Lattice gas on the star lattice, with V₁, V₂, V₄, W₁ and W₂

The infinite star lattice has sites (0,−5), (−5,0), (5,0), (3,1), (1,3), (0,5), repeated with periods (4,4) and (−4,8), with metric R² = x² + xy + y². Each site has an occupation n = 0 or 1, and H = Σ V nᵢnⱼ + Σ W nᵢnⱼnₖ, counting each pair once, with couplings labelled by symmetry class. W₁ acts on every image of the equilateral triangle (4,−1), (5,0), (3,1) (1/3 per site). W₂ acts on every image of the triangle (5,0), (3,1), (1,3) (2 per site).

class | R² | example | pairs per site
1 | 3 | (5,0) to (3,1) | 1
2 | 4 | (3,1) to (1,3) | 1/2
4 | 25 | (5,0) to (0,5) | 1

Bound the least energy per site E₀ at each density θ from 0 to 1, for (V₁, V₂, V₄, W₁, W₂) = (4, 2, 1, 2, −1), (20, 16, 2, −8, −1), (5, −1, 1, 2, 1), (4, 4, 1, −1, 1) and (3, −2, 1, −1, 1).

With spatial averages θ = ⟨n⟩, P = ⟨nᵢnⱼ⟩ and T = ⟨nᵢnⱼnₖ⟩, the energy per site is E = V₁P₁ + (1/2)V₂P₂ + V₄P₄ + (1/3)W₁T₁ + 2W₂T₂. An inequality that holds in every state of a small cluster can be averaged over all the cluster's symmetry images. That makes it a linear constraint on these moments in any configuration, periodic or not. Below, a, b, c, … are the values on a cluster's sites, in order, and brackets give the classes of their pairs. Coexisting domains of two structures attain the chord between their points (θ, E). Kanamori's method proves a chord to be E₀ by writing E minus the chord as a sum of nonnegative terms.

For (4, 2, 1, 2, −1), E = 4P₁ + P₂ + P₄ + (2/3)T₁ − 2T₂. A search of periodic cells suggests these structures, with moments (θ, P₁, P₂, P₄, T₁, T₂):
I: the empty lattice; (0, 0, 0, 0, 0, 0); E = 0
II: particles only where 5x + y ≡ 1, 4, 8, 17 mod 24 (12-site cell); (1/3, 0, 0, 0, 0, 0); E = 0
III: particles only where x − y ≡ 1, 2, 3 mod 8 (12-site cell); (1/2, 1/6, 1/3, 0, 0, 1/6); E = 2/3
IV: vacancies only where x ≡ 0 mod 2 (6-site cell); (2/3, 1/3, 2/3, 1/3, 0, 1/3); E = 5/3
V: the full lattice; (1, 1, 1, 1, 1, 1); E = 14/3

On the equilateral triangle a (4,−1), b (5,0), c (3,1) [all pairs in class 1; abc in T₁], ⟨ab(1−c) + ac(1−b) + bc(1−a)⟩ = 3P₁ − 3T₁, so L₁ = P₁ − T₁ ≥ 0.
On the 4-site cluster a (4,−1), b (5,0), c (3,1), d (1,3) [cd in class 2; abc in T₁; acd, bcd in T₂], L₂ = ⟨abc(1−d) + cd(1−a)(1−b)⟩ = P₂ + T₁ − 2T₂ ≥ 0.
Chord I–II is exact, as E = (1/3)L₁ + L₂ + (11/3)P₁ + P₄ ≥ 0.
On the sites of L₁, L₃ = ⟨(1−a)(1−b)(1−c)⟩ = 1 − 3θ + 3P₁ − T₁ ≥ 0.
Chord II–III is exact, as E − (4θ − 4/3) = L₂ + (4/3)L₃ + P₄ + T₁ ≥ 0.
On (5,0), (0,5) [in class 4], L₄ = ⟨(1−a)(1−b)⟩ = 1 − 2θ + P₄ ≥ 0.
Chord III–IV is exact, as E − (6θ − 7/3) = L₂ + (4/3)L₃ + L₄ + T₁ ≥ 0.
On (5,0), (3,1) [in class 1], L₅ = ⟨(1−a)(1−b)⟩ = 1 − 2θ + P₁ ≥ 0.
Chord IV–V is exact, as E − (9θ − 13/3) = L₂ + (1/3)L₃ + L₄ + 3L₅ ≥ 0.

So at chemical potential μ the ground state has θ = 1/3 for 0 < μ < 4, θ = 1/2 for 4 < μ < 6 and θ = 2/3 for 6 < μ < 9. A linear program at fixed θ also bounds E₀, starting from the range that the one-site moment leaves each term alone (Fréchet's inequalities). The table gives its bound at the θ of II, III and IV as larger clusters are admitted, and the worst gap there, relative to the 2/3 by which III beats a random arrangement with the same θ, which has E = 4/3.

θ | 1/3 | 1/2 | 2/3 | gap
each term alone (Fréchet) | −2/3 | −1 | 2/3 | 250%
plus L on ≤ 3 sites | −2/3 | −1/3 | 2/3 | 150%
plus L on ≤ 4 sites | 0 | 2/3 | 5/3 | 0

For (20, 16, 2, −8, −1), E = 20P₁ + 8P₂ + 2P₄ − (8/3)T₁ − 2T₂. The candidates are:
I: θ = 0, E = 0
II: θ = 1/3, E = 0
VI: particles only at (3,−4), (−1,−3), (4,−1), (7,0), (−4,1), (1,3), (−3,4), (0,5), (5,7), with periods (12,0), (0,12) (18-site cell); (1/2, 1/6, 0, 0, 0, 0); E = 10/3
VII: vacancies only where 3x + y ≡ 1, 7 mod 8 (12-site cell); (2/3, 1/3, 1/3, 1/3, 0, 1/6); E = 29/3
V: θ = 1, E = 76/3

Chord I–II is exact, as E = (11/3)L₁ + L₂ + (49/3)P₁ + 7P₂ + 2P₄ ≥ 0.
Chord II–VI is exact, as E − (20θ − 20/3) = L₂ + (20/3)L₃ + 7P₂ + 2P₄ + 3T₁ ≥ 0.
On (3,1), (1,3) [in class 2], L₆ = ⟨(1−a)(1−b)⟩ = 1 − 2θ + P₂ ≥ 0.
Chord VI–VII is exact, as E − (38θ − 47/3) = L₂ + (20/3)L₃ + 2L₄ + 7L₆ + 3T₁ ≥ 0.
Chord VII–V is exact, as E − (47θ − 65/3) = L₂ + (11/3)L₃ + 2L₄ + 9L₅ + 7L₆ ≥ 0.
So θ = 1/3 for 0 < μ < 20, θ = 1/2 for 20 < μ < 38 and θ = 2/3 for 38 < μ < 47. At θ = 1/2 the linear program's bound, with Fréchet's inequalities always kept, drops from 10/3 to 7/3 without L₂ and 0 without L₃. No other single L matters there.

For (5, −1, 1, 2, 1), E = 5P₁ − (1/2)P₂ + P₄ + (2/3)T₁ + 2T₂. The candidates are:
I: θ = 0, E = 0
VIII: particles only where x + y ≡ 0 mod 2 (6-site cell); (1/3, 0, 1/3, 0, 0, 0); E = −1/6
VI: θ = 1/2, E = 5/6
VII: θ = 2/3, E = 13/6
IX: vacancies only where 7x + y ≡ 1, 2, 10, 18, 19 mod 24 (36-site cell); (13/18, 4/9, 4/9, 4/9, 1/6, 2/9); E = 3
X: vacancies only at (9,−25), (7,−19), (7,0), (17,0), (−9,1), (1,3), (−24,5), (0,19), with periods (4,4), (36,−36) (36-site cell); (7/9, 5/9, 5/9, 5/9, 1/3, 1/3); E = 71/18
V: θ = 1, E = 49/6

On (5,0), (3,1), (1,3) [ab in class 1; bc in 2; abc in T₂], L₇ = ⟨b(1−a)(1−c)⟩ = θ − P₁ − P₂ + T₂ ≥ 0.
Chord I–VIII is exact, as E + (1/2)θ = (1/2)L₇ + (11/2)P₁ + P₄ + (2/3)T₁ + (3/2)T₂ ≥ 0.
On a (5,0), b (3,1), c (1,3), d (0,5) [bc in 2; ad in 4; abc, bcd in T₂], L₈ = ⟨abcd + (1−a)(1−c)(1−d) + c(1−a)(1−b)(1−d)⟩ = 1 − 2θ − P₂ + P₄ + 2T₂ ≥ 0.
Chord VIII–VI is exact, as E − (6θ − 13/6) = (5/3)L₃ + (1/2)L₈ + (1/2)P₄ + (7/3)T₁ + T₂ ≥ 0.
Chord VI–VII is exact, as E − (8θ − 19/6) = (5/3)L₃ + (1/2)L₆ + L₈ + (7/3)T₁ ≥ 0.
On the sites of L₁, ⟨a(1−b)(1−c) + b(1−a)(1−c) + c(1−a)(1−b)⟩ = 3θ − 6P₁ + 3T₁, so L₉ = θ − 2P₁ + T₁ ≥ 0.
Chord VII–IX is exact, as E − (15θ − 47/6) = (19/3)L₅ + (1/2)L₆ + L₈ + (2/3)L₉ ≥ 0.
On a (0,−5), b (5,−5), c (1,−4), d (3,−4), e (−1,−3), f (4,−3), g (−3,−1), k (4,−1), l (−5,0), m (5,0), o (−4,1), p (3,1), r (−4,3), s (1,3), t (−3,4), u (−1,4), v (−5,5), w (0,5), add these lines, whose means follow the arrows:
  c + d + e + f + g + k + o + p + r + s + t + u − 2(a + b + l + m + v + w) → 0
  −2(ac + ae + bd + bf + ce + df + gl + go + km + kp + lo + mp + rt + rv + su + sw + tv + uw) → −36P₁
  −4(cd + eg + fk + or + ps + tu) → −24P₂
  ab + al + bm + lv + mw + vw → 6P₄
  2(ace + bdf + glo + kmp + rtv + suw) → 12T₁
  2(acd + aeg + bcd + bfk + egl + fkm + lor + mps + orv + psw + tuv + tuw) + cde + cdf + ceg + dfk + ego + fkp + gor + kps + ort + psu + rtu + stu → 36T₂
Over 2¹⁸ states the least sum is −14, so L₁₀ = 7 − 18P₁ − 12P₂ + 3P₄ + 6T₁ + 18T₂ ≥ 0.
Chord IX–X is exact, as E − (17θ − 167/18) = (2/3)L₄ + 7L₅ + (5/6)L₆ + (1/9)L₁₀ ≥ 0.
Chord X–V is exact, as E − (19θ − 65/6) = L₄ + (25/3)L₅ + (3/2)L₆ + 2L₇ + (2/3)L₉ ≥ 0.
So θ = 1/3 for −1/2 < μ < 6, θ = 1/2 for 6 < μ < 8, θ = 2/3 for 8 < μ < 15, θ = 13/18 for 15 < μ < 17 and θ = 7/9 for 17 < μ < 19. At θ = 2/3 the linear program's bound drops from 13/6 to 37/18 without L₈. No other single L matters there.

For (4, 4, 1, −1, 1), E = 4P₁ + 2P₂ + P₄ − (1/3)T₁ + 2T₂. The candidates are:
I: θ = 0, E = 0
II: θ = 1/3, E = 0
VI: θ = 1/2, E = 2/3
VII: θ = 2/3, E = 8/3
IX: θ = 13/18, E = 7/2
X: θ = 7/9, E = 40/9
V: θ = 1, E = 26/3

Chord I–II is exact, as E = (1/3)L₁ + (11/3)P₁ + 2P₂ + P₄ + 2T₂ ≥ 0.
Chord II–VI is exact, as E − (4θ − 4/3) = (4/3)L₃ + 2P₂ + P₄ + T₁ + 2T₂ ≥ 0.
Chord VI–VII is exact, as E − (12θ − 16/3) = (4/3)L₃ + 3L₆ + L₈ + T₁ ≥ 0.
Chord VII–IX is exact, as E − (15θ − 22/3) = (1/3)L₃ + 3L₅ + 3L₆ + L₈ ≥ 0.
Chord IX–X is exact, as E − (17θ − 79/9) = L₃ + (2/3)L₄ + 3L₅ + (10/3)L₆ + (1/9)L₁₀ ≥ 0.
Chord X–V is exact, as E − (19θ − 31/3) = (1/3)L₃ + L₄ + 5L₅ + 4L₆ + 2L₇ ≥ 0.
So θ = 1/3 for 0 < μ < 4, θ = 1/2 for 4 < μ < 12, θ = 2/3 for 12 < μ < 15, θ = 13/18 for 15 < μ < 17 and θ = 7/9 for 17 < μ < 19. At θ = 1/2 the linear program's bound drops from 2/3 to 0 without L₃. No other single L matters there.

For (3, −2, 1, −1, 1), E = 3P₁ − P₂ + P₄ − (1/3)T₁ + 2T₂. The candidates are:
I: θ = 0, E = 0
VIII: θ = 1/3, E = −1/3
IV: θ = 2/3, E = 4/3
IX: θ = 13/18, E = 31/18
X: θ = 7/9, E = 20/9
V: θ = 1, E = 14/3

Chord I–VIII is exact, as E + θ = (1/3)L₁ + L₇ + (11/3)P₁ + P₄ + T₂ ≥ 0.
Chord VIII–IV is exact, as E − (5θ − 2) = L₃ + L₈ + (2/3)T₁ ≥ 0.
Chord IV–IX is exact, as E − (7θ − 10/3) = (1/3)L₃ + 2L₅ + L₈ ≥ 0.
Chord IX–X is exact, as E − (9θ − 43/9) = L₃ + (2/3)L₄ + 2L₅ + (1/3)L₆ + (1/9)L₁₀ ≥ 0.
Chord X–V is exact, as E − (11θ − 19/3) = (1/3)L₃ + L₄ + 4L₅ + L₆ + 2L₇ ≥ 0.
So θ = 1/3 for −1 < μ < 5, θ = 2/3 for 5 < μ < 7, θ = 13/18 for 7 < μ < 9 and θ = 7/9 for 9 < μ < 11.

The searches whose results were kept took 1 s.